The curvature of the energy in N for hard-core bosons on a sawtooth ring of three triangles

The bonds ⟨ij⟩ are 1–2, 1–3, 1–5, 1–6, 2–3, 3–4, 3–5, 4–5, 5–6. N bosons, at most one to a site, have H = Σ [V nᵢnⱼ − t(bᵢ†bⱼ + bⱼ†bᵢ)]. With E(N) the lowest eigenvalue, is G = E(N + 1) + E(N − 1) − 2E(N) positive?
  (a) N = 4; t = 2; V = 1
  (b) N = 4; t = 1; V = 4 on 1–3, 1–5, 3–5 and 2 elsewhere

Bounds are rounded outwards (lower ones down, upper ones up). Percentages come from the rounded numbers as printed.

(a) Take N = 3. No off-diagonal element is positive, so by Perron–Frobenius some ground state is nonnegative and has every symmetry. Up to the site permutations (1 3 5)(2 4 6) and (1 3)(4 6), the amplitudes (with their weights) are ψ₁ on 111000 (3), ψ₂ on 110100 (6), ψ₃ on 110010 (6), ψ₄ on 110001 (3), ψ₅ on 101010 (1), ψ₆ on 010101 (1). The weight w counts the configurations that share an amplitude. H is symmetric for the squared norm Σ wψ², and ⟨H⟩ = Σ wψ(Hψ)/Σ wψ². On the amplitudes, H acts as
  (Hψ)₁ = 3ψ₁ − 4ψ₂ − 4ψ₃
  (Hψ)₂ = −2ψ₁ − ψ₂ − 4ψ₃ − 2ψ₄ − 2ψ₆
  (Hψ)₃ = −2ψ₁ − 4ψ₂ − 2ψ₄ − 2ψ₅
  (Hψ)₄ = −4ψ₂ − 4ψ₃ + 2ψ₄
  (Hψ)₅ = −12ψ₃ + 3ψ₅
  (Hψ)₆ = −12ψ₂
For any positive ψ, the lowest level is a weighted average of the entry-by-entry ratios Hψ/ψ, as the overlap of ψ with that nonnegative ground state shows. So the least ratio is a lower bound (Barta), while ⟨H⟩ is an upper bound. ψ = (14, 23, 20, 15, 20, 29) gives Hψ = (−130, −219, −190, −142, −180, −276), with ratios of about −9.29, −9.52, −9.5, −9.47, −9, −9.52. The least gives E(3) ≥ −219/23 ≥ −9.5218, and ⟨H⟩ = (−5460 − 30222 − 22800 − 6390 − 3600 − 8004)/(588 + 3174 + 2400 + 675 + 400 + 841) ≤ −9.4671.

Take N = 4. The amplitudes (with their weights) are ψ₁ on 111100 (6), ψ₂ on 111010 (3), ψ₃ on 110110 (3), ψ₄ on 110101 (3). Now
  (Hψ)₁ = 2ψ₁ − 2ψ₂ − 2ψ₃ − 2ψ₄
  (Hψ)₂ = −4ψ₁ + 5ψ₂ − 4ψ₃
  (Hψ)₃ = −4ψ₁ − 4ψ₂ + 3ψ₃ − 4ψ₄
  (Hψ)₄ = −4ψ₁ − 4ψ₃ − 2ψ₄
ψ = (14, 12, 22, 29) gives Hψ = (−98, −84, −154, −202), with ratios of about −7, −7, −7, −6.97. The least gives E(4) ≥ −7, and ⟨H⟩ = (−8232 − 3024 − 10164 − 17574)/(1176 + 432 + 1452 + 2523) ≤ −6.9844.

Take N = 5. The amplitudes (with their weights) are ψ₁ on 111110 (3), ψ₂ on 111101 (3). Now
  (Hψ)₁ = 7ψ₁ − 4ψ₂
  (Hψ)₂ = −4ψ₁ + ψ₂
ψ = (1, 2) gives Hψ = (−1, −2), and the ratios are all equal, so E(5) = −1.

Hence G ≥ −1 − 9.5218 − 2·(−6.9844) = 3.447 and G ≤ −1 − 9.4671 − 2·(−7) = 3.5329, a range of 2.5% of the uncertified numerical value 3.500. So G > 0, and at any chemical potential μ strictly between 2.5374 and 5.9844, E − μN is lower at N = 4 than at 3 or 5.

(b) Take N = 3. Up to the site permutations (1 3 5)(2 4 6) and (1 3)(4 6), the amplitudes (with their weights) are ψ₁ on 111000 (3), ψ₂ on 110100 (6), ψ₃ on 110010 (6), ψ₄ on 110001 (3), ψ₅ on 101010 (1), ψ₆ on 010101 (1). Now
  (Hψ)₁ = 8ψ₁ − 2ψ₂ − 2ψ₃
  (Hψ)₂ = −ψ₁ + ψ₂ − 2ψ₃ − ψ₄ − ψ₆
  (Hψ)₃ = −ψ₁ − 2ψ₂ + 5ψ₃ − ψ₄ − ψ₅
  (Hψ)₄ = −2ψ₂ − 2ψ₃ + 4ψ₄
  (Hψ)₅ = −6ψ₃ + 12ψ₅
  (Hψ)₆ = −6ψ₂
ψ = (5, 18, 7, 8, 3, 40) gives Hψ = (−10, −49, −17, −18, −6, −108), with ratios of about −2, −2.72, −2.43, −2.25, −2, −2.7. The least gives E(3) ≥ −49/18 ≥ −2.7223, and ⟨H⟩ = (−150 − 5292 − 714 − 432 − 18 − 4320)/(75 + 1944 + 294 + 192 + 9 + 1600) = −5463/2057 ≤ −2.6558.

Take N = 4. The amplitudes (with their weights) are ψ₁ on 111100 (6), ψ₂ on 111010 (3), ψ₃ on 110110 (3), ψ₄ on 110101 (3). Now
  (Hψ)₁ = 9ψ₁ − ψ₂ − ψ₃ − ψ₄
  (Hψ)₂ = −2ψ₁ + 16ψ₂ − 2ψ₃
  (Hψ)₃ = −2ψ₁ − 2ψ₂ + 8ψ₃ − 2ψ₄
  (Hψ)₄ = −2ψ₁ − 2ψ₃ + 2ψ₄
ψ = (5, 2, 10, 28) gives Hψ = (5, 2, 10, 26), with ratios of about 1, 1, 1, 0.93. The least gives E(4) ≥ 13/14 ≥ 0.9285, and ⟨H⟩ = (150 + 12 + 300 + 2184)/(150 + 12 + 300 + 2352) = 63/67 ≤ 0.9403.

Take N = 5. The amplitudes (with their weights) are ψ₁ on 111110 (3), ψ₂ on 111101 (3). Now
  (Hψ)₁ = 20ψ₁ − 2ψ₂
  (Hψ)₂ = −2ψ₁ + 10ψ₂
ψ = (6, 31) gives Hψ = (58, 298), with ratios of about 9.67, 9.61. The least gives E(5) ≥ 298/31 ≥ 9.6129, and ⟨H⟩ = (1044 + 27714)/(108 + 2883) = 9586/997 ≤ 9.6149.

Hence G ≥ 9.6129 − 2.7223 − 2·0.9403 = 5.01 and G ≤ 9.6149 − 2.6558 − 2·0.9285 = 5.1021, a range of 1.8% of the numerical value 5.075. So G > 0, and at any chemical potential μ strictly between 3.6626 and 8.6726, E − μN is lower at N = 4 than at 3 or 5.